A Delsarte–Yudin test of an eigenspace embedding of the block graph of a Steiner system S(2, 5, 41) as a ground state of 1/(r² + 2) on S³⁹

N = 82 classical particles lie on the unit sphere in ℝ⁴⁰, and r is the chord between two. The energy E sums 1/(r² + 2) over all 3321 pairs, and E₀ is its minimum. The candidate is the vertices of the block graph of a Steiner system S(2, 5, 41), which is distance-regular with intersection array {45, 20; 1, 25}, projected on the eigenspace 4 of its adjacency matrix and normalized.

Bounds are rounded outwards (lower ones down, upper ones up). Unlike other decimals, differences from a bound (also as percentages) use its printed value, and shares of the slack are rounded so that they add up.

A vertex has 45, 36 others at graph distances 1, 2. The eigenvalue equation for the inner products t_i at distance i reads 45t₁ = 4, 1 + 24t₁ + 20t₂ = 4t₁, so they are 4/45, −5/36. Their squares sum to 41/20 over all vertices, which confirms the dimension 82/(41/20) = 40.

With t = x·y = 1 − r²/2, a pair has f(t) = 1/(4 − 2t). The zonal polynomials of S³⁹ are P₁ = t, P₂ = (40t² − 1)/39, P₃ = (14t³ − t)/13, P₄ = (616t⁴ − 84t² + 1)/533, … Decimals are calculated from unrounded values, and then rounded.
t | partners n | f | P₂ | P₃ | P₄
−5/36 | 36 | 18/77 | −37/6318 | 2365/303264 | −2003/2729376
4/45 | 45 | 45/172 | −277/15795 | −7204/1184625 | 0.00070310
So E/N = ½ Σ n f = 267381/26488. The candidate's structure factors S_k = 1 + Σ n P_k are S₁ = 0, S₂ = 0, S₃ = 212093/210600, S₄ = 1.0052, so it's a 2-design. Any configuration's S_k are sums of squares, and for h = Σ c_k P_k,
2E/N = 82c₀ − h(1) + Σ n (f − h) + Σ_(k≥1) c_k S_k.
A bound needs h ≤ f and c₁, c₂, … ≥ 0.

Interpolating f at its own −5/36, −5/36, 4/45, 4/45 gives Newton coefficients 18/77, 648/5929, 14580/254947, 0.02992414, and h = 0.25156874 + 0.12715477 P₁ + 0.061269677 P₂ + 0.027786702 P₃. It proves E₀/N ≥ 10.08042, and misses the candidate by (c₃S₃)/2 ≈ 0.0140.

In an ideal 3-design, the 81 partners would have Σt = −1, Σt² = 21/20, Σt³ = −1. Gauss quadrature puts them at the roots of 820t² + 780t − 1, that is at −0.9525, 0.0013, with weights 1.16, 79.84. Let h touch f nearby. The divided differences of f at −14/15, −14/15, 0, 0 are
order 0: 15/88, 15/88, 1/4, 1/4
order 1: 225/3872, 15/176, 1/8
order 2: 225/7744, 15/352
order 3: 225/15488
Newton's products expand as
t + 14/15 = 14/15 + P₁
(t + 14/15)² = 1613/1800 + (28/15) P₁ + (39/40) P₂
(t + 14/15)²t = 7/150 + (2969/3150) P₁ + (91/50) P₂ + (13/14) P₃
So h = 15575/61952 + (27329/216832) P₁ + (3393/61952) P₂ + (2925/216832) P₃. The slack f − h = (225/15488)(t + 14/15)²t²/(2 − t) is nonnegative on [−1, 1). Hence E₀/N ≥ (82c₀ − h(1))/2 = (82 × 15575/61952 − 6903/15488)/2, and
10.08472 ≤ E₀/N ≤ 10.09443.

These bounds differ by 0.00971, which is 10% of the 0.0950 saved over random positions. Of the slack, 15.3% comes from t = −5/36, 14.6% from t = 4/45 and 70.1% from S₃. The candidate is not a ground state: numerical descent reaches a verified E/N ≤ 10.08490, which is below the candidate's E/N by 0.00952, or 98% of the gap. So 10.08472 ≤ E₀/N ≤ 10.08490.

Lower degrees give 10.062 (degree 1, contacts at −0.012) and 10.084 (degree 2, contacts at −1, 0.001).